Proving the ground-state spin of a seven-site cluster with 11 bonds as the repulsion varies

The seven sites have one orbital each, and the 11 bonds are 1–2–3–4–5–6, 1–4, 2–5, 2–6, 3–6, 4–6 and 5–7. The Hamiltonian is H = −t Σ hᵢⱼ + U Σ nᵢ↑nᵢ↓, where hᵢⱼ = Σσ (c†ᵢσ cⱼσ + h.c.) hops along a bond. Here t = 1, so energies are in units of t.

E(S) is the finite model's lowest energy with four electrons and total spin S. Which spin is lowest at each point of 2 ≤ U ≤ 8?

Lower bounds are rounded down, intervals where the spin is proved are rounded inwards, and those that contain a crossing outwards. Percentages come from the printed intervals.

The one-electron levels are −3.508, −0.793, −0.316, 0, 0.610, 1.472 and 2.535, so four free electrons close a shell below a gap of 0.477. Values on a grid prove nothing in between, but each E is a minimum of functions linear in U, and so is concave. It therefore lies above the chord through any two lower bounds, between their points, and below the straight line ⟨H(U)⟩ of any one trial state, whose slope is that state's number of doubly occupied sites. The lower bounds below come from verified Cholesky factorizations (the numbers of multiplets are 196 for S = 0 and 210 for S = 1; 0.2 s in all), and the lines from the lowest state at each point, rounded upwards.

U | E(0) ≥ | line above E(0) | E(1) ≥ | line above E(1) | other spins ≥
2 | −7.6101 | −8.2694 + 0.3297U | −7.5230 | −8.009 + 0.2431U | −4.6169
3 | −7.3327 | −8.0361 + 0.2345U | −7.3033 | −7.8977 + 0.1982U | −4.6169
4 | −7.1280 | −7.8452 + 0.1794U | −7.1236 | −7.7746 + 0.1628U | −4.6169
4.5 | −7.0434 | −7.7615 + 0.1597U | −7.0459 | −7.7122 + 0.1481U | −4.6169
5 | −6.9678 | −7.6837 + 0.1433U | −6.9752 | −7.6503 + 0.1351U | −4.6169
6 | −6.8381 | −7.5426 + 0.1175U | −6.8515 | −7.5306 + 0.1133U | −4.6169
6.9 | −6.7407 | −7.4294 + 0.0999U | −6.7569 | −7.4292 + 0.0975U | −4.6169
8 | −6.6405 | −7.3058 + 0.0832U | −6.6586 | −7.3146 + 0.0821U | −4.6169

The lines above E(1) from U = 6.9 and 8 meet at U ≈ 7.4416, at a height of −6.7036. The nearest rival chord, under E(0), is at −6.6914 there and clears both ends too, so S = 1 on that whole interval. Between U = 4 and 4.5, the chord under E(1) minus the line −7.8452 + 0.1794U above E(0) goes from 0.0040 to −0.0080, which gives S = 0 from 4 up to 4.16. Between U = 4.5 and 4, the chord under E(0) minus the line −7.7122 + 0.1481U above E(1) goes from 0.00235 to −0.0082, which gives S = 1 from 4.5 down to 4.39. The points were chosen one at a time, each near the middle of a stretch that was still open, skipping any where the two lowest E(S) nearly tie numerically at both ends. Using every interval's chords and the lines from its two ends, they decide this much:

point added | proved | share of the range left open
2 and 8 | S = 0 on (2, 2.46); S = 1 on (7.79, 8) | 89%
4 | S = 0 on (2, 2.66) and (3.81, 4.06); S = 1 on (7.57, 8) | 78%
6 | S = 0 on (2, 2.66) and (3.81, 4.09); S = 1 on (5.6, 6.87) and (6.97, 8) | 46%
5 | S = 0 on (2, 2.66) and (3.81, 4.12); S = 1 on (4.73, 6.87) and (6.97, 8) | 31%
3 | S = 0 on (2, 4.12); S = 1 on (4.73, 6.87) and (6.97, 8) | 12%
4.5 | S = 0 on (2, 4.16); S = 1 on (4.39, 6.87) and (6.97, 8) | 5.5%
6.9 | S = 0 on (2, 4.16); S = 1 on (4.39, 8) | 3.8%

The singlet and the triplet cross somewhere in 4.16 ≤ U ≤ 4.39. At U = 4.5 their lines' slopes are 0.1597 and 0.1481, so raising U favours the triplet.